A relativistic kinetic energy with a linear-plus-cubic potential on the line

(a) A particle on the line has H = √(p² + M²) + V with M = 0 and V = |x|³ + |x|/2 (ħ = c = 1). Enclose its lowest energy E₀.
(b) As in (a), with M = 1/2.
(c) As in (a), with M = 1.

Bounds are rounded outwards (lower ones down, upper ones up). Gaps and percentages come from the rounded numbers as printed.

(a) As e^(−t|p|) preserves positivity, Barta's |p| ≥ (|p|φ)/φ holds for φ > 0. On the Poisson kernel b(b² + x²)^(−1), |p| acts as −∂/∂b. Take x > 0, since all terms are even.

φ = (1 + x²)^(−1) gives |p| ≥ (1 − x²)/(1 + x²). With U = V + (1 − x²)/(1 + x²),
  (x² + 1)(U − 29/30) = x⁵ + 3x³/2 − 59x²/30 + x/2 + 1/30 = x(x − 1/2)²(x² + x + 9/4) + (1/30)(x − 1)² + x/240 ≥ 0
so E₀ ≥ 29/30 > 0.966.

Upper bound. The state ψ = e^(−a²x²/2) has ⟨H⟩ = a/√π + 1/(√π·a³) + 1/(2√π·a). That is least near a = 1.41, and a = 3/2 gives E₀ ≤ 3/(2√π) + 8/(27√π) + 1/(3√π) = 115/(54√π) < 1.202.

So 0.966 ≤ E₀ ≤ 1.202, a gap of 20% of the height above M + min V (1.20). Numerically (uncertified) E₀ ≈ 1.1951. On the same scale the lower bound misses it by 19%, and the upper by 0.58%.

(b) By Cauchy–Schwarz, √(p² + M²) ≥ k|p| + M√(1 − k²) for 0 ≤ k ≤ 1.

φ = (81/100 + x²)^(−1) gives |p| ≥ (9/10 − 10x²/9)/(81/100 + x²). With k = 4/5 and U = V + (4/5)((9/10 − 10x²/9)/(81/100 + x²)),
  (100x² + 81)(U − 5/6) = 100x⁵ + 131x³ − 1550x²/9 + 81x/2 + 9/2 = x(x − 1/2)²(100x² + 100x + 206) + (79/9)(x − 99/158)² + 333/316 ≥ 0
so E₀ ≥ 5/6 + 3/10 = 17/15 > 1.133.

Upper bound. The state ψ = e^(−a²x²/2) has ⟨H⟩ ≤ √(a²/2 + 1/4) + 1/(√π·a³) + 1/(2√π·a), by concavity of the root. That is least near a = 1.37, and a = 4/3 gives E₀ ≤ √41/6 + 27/(64√π) + 3/(8√π) < 1.517.

So 1.133 ≤ E₀ ≤ 1.517, a gap of 43% of the height above M + min V (0.893). Numerically (uncertified) E₀ ≈ 1.3934. On the same scale the lower bound misses it by 29%, and the upper by 14%.

(c) φ = (16/25 + x²)^(−1) gives |p| ≥ (4/5 − 5x²/4)/(16/25 + x²). With k = 3/5 and U = V + (3/5)((4/5 − 5x²/4)/(16/25 + x²)),
  (25x² + 16)(U − 11/16) = 25x⁵ + 57x³/2 − 575x²/16 + 8x + 1 = (x − 1/2)²(25x³ + 25x² + 189x/4 + 4) + 17x²/16 + 3x/16 ≥ 0
so E₀ ≥ 11/16 + 4/5 = 119/80 > 1.487.

Upper bound. The state ψ = e^(−a²x²/2) has ⟨H⟩ ≤ √(a²/2 + 1) + 1/(√π·a³) + 1/(2√π·a), by concavity of the root. That is least near a = 1.46, and a = 3/2 gives E₀ ≤ √34/4 + 8/(27√π) + 1/(3√π) < 1.813.

So 1.487 ≤ E₀ ≤ 1.813, a gap of 44% of the height above M + min V (0.743). Numerically (uncertified) E₀ ≈ 1.7430. On the same scale the lower bound misses it by 34%, and the upper by 9.4%.